45 particles with the inverse-cube repulsion 1/r³ in a periodic 2D cell

45 identical classical particles lie in a periodic cell of area 45, which is a square. They and their images interact by v(r) = 1/r³. Enclose e₀, the least value of the energy per particle e.

Bounds, including those on the frustration, are rounded outwards (lower ones down, upper ones up). Gaps come from the printed bounds.

The edges are 6.708, 6.708, and the wave exp(2πik·x) with indices (n₁ n₂) has k² = q/45, where q = n₁² + n₂². Take Ewald's split v = s + w with s = ∫ exp(−τr²) τ^(1/2) dτ/Γ(3/2) over τ > π, and let a hat denote the Fourier transform. Then e = b + ½ Σ s(r) + ½ Σ m ŵ(k). The first sum is over a particle's partners and images, averaged over particles, and the second over k ≠ 0, with m = |Σ exp(2πik·x)|²/2025. The constant is b = [ŵ(0) − w(0)]/2 = 4.18879. Both sums are nonnegative, so e₀ ≥ 4.188.

A Bravais lattice fits if its reciprocal basis has integer indices with determinant ±45. The best found are:
basis | q | first three r (partners) | ½ Σ s | ½ Σ m ŵ | e, at most
(5 5) (2 −7) | 50, 53 | 1.054 (2), 1.085 (4), 1.844 (4) | 0.15610 | 0.10279 | 4.44768
(6 −3) (1 7) | 45, 50 | 1 (2), 1.054 (2), 1.202 (2) | 0.17695 | 0.11374 | 4.4795
(3 6) (6 −3) | 45, 45 | 1 (4), 1.414 (4), 2 (4) | 0.20125 | 0.12677 | 4.5169
(4 −5) (5 5) | 41, 50 | 0.955 (2), 1.054 (2), 1.342 (2) | 0.2116 | 0.1317 | 4.5321
None of 304 numerical descents beats the first.

Following Delsarte and Yudin, move a function g(x) = Σ g_k cos(2πk·x)/45 from the first sum to the second. Both stay nonnegative if g lies below s summed over images and g_k ≥ −ŵ(k), and the bound rises by [g₀ − g(0)]/2. Linear programs find g, and Taylor bounds on boxes prove the inequality. Gaps are relative to the 0.259 between b and the upper bound. Unused waves have g_k = 0, so their ½ Σ m ŵ is dropped, which is listed for the best trial on the same scale. The relaxed (dual) optimum can give an unused wave an impossible m ≤ −0.002, and the first with k² < 5.5 is named.
q up to | waves | lower bound | gap | dropped | violated | seconds
13 | 44 | 4.214 | 90% | 40% | m(4 0) = −0.21 | 0.06
29 | 96 | 4.315 | 51% | 40% | m(4 4) = −0.38 | 0.1
50 | 160 | 4.341 | 41% | 24% | m(6 5) = −0.0099 | 0.3
100 | 316 | 4.44525 | 0.94% | under 0.1% | m(10 1) = −0.13 | 0.3 (second of two passes)
149 | 480 | 4.44726 | 0.16% | under 0.1% | m(11 6) = −0.016 | 1.4
226 | 716 | 4.44730 | 0.15% | under 0.1% | m(15 2) = −0.029 | 1.7
So 4.44730 ≤ e₀ ≤ 4.44768.

Some waves of the best certificate, with m averaged over those related by symmetry (uncertified; 0 means zero within the solvers' tolerance):
indices | number | q | k | ŵ | ŵ + g_k | m, relaxed | m, trial
(1 0) | 4 | 1 | 0.149 | 7.55 | 8.39 | 0 | 0
(1 1) | 4 | 2 | 0.211 | 5.96 | 6.72 | 0 | 0
(2 0) | 4 | 4 | 0.298 | 4.15 | 4.77 | 0 | 0
(4 4) | 4 | 32 | 0.843 | 0.196 | 0.131 | 0 | 0
(5 3) | 8 | 34 | 0.869 | 0.163 | 0.0974 | 0 | 0
(6 0) | 4 | 36 | 0.894 | 0.137 | 0.0700 | 0 | 0
(6 1) | 8 | 37 | 0.907 | 0.125 | 0.0588 | 0 | 0
(6 2) | 8 | 40 | 0.943 | 0.0957 | 0.0337 | 0 | 0
(5 4) | 8 | 41 | 0.955 | 0.0876 | 0.0272 | 0 | 0
(6 3) | 8 | 45 | 1.000 | 0.0618 | 0.010 | 0 | 0
(7 0) | 4 | 49 | 1.043 | 0.0439 | 0 | 0.026 | 0
(5 5) | 4 | 50 | 1.054 | 0.0403 | 0 | 0.36 | 0.50
(7 1) | 8 | 50 | 1.054 | 0.0403 | 0 | 0.045 | 0
(6 4) | 8 | 52 | 1.075 | 0.0340 | 0 | 0.079 | 0
(7 2) | 8 | 53 | 1.085 | 0.0312 | 0 | 0.42 | 0.50
(7 3) | 8 | 58 | 1.135 | 0.0205 | 0.00015 | 0 | 0
(6 5) | 8 | 61 | 1.164 | 0.0160 | 0 | 0.013 | 0
(8 0) | 4 | 64 | 1.193 | 0.0125 | 0.0022 | 0 | 0
(7 4) | 8 | 65 | 1.202 | 0.0115 | 0.0031 | 0 | 0
(8 1) | 8 | 65 | 1.202 | 0.0115 | 0.0033 | 0 | 0

The infinite triangular crystal has e = 4.446373. This cell provably frustrates it, by between 0.00092 and 0.0014 per particle.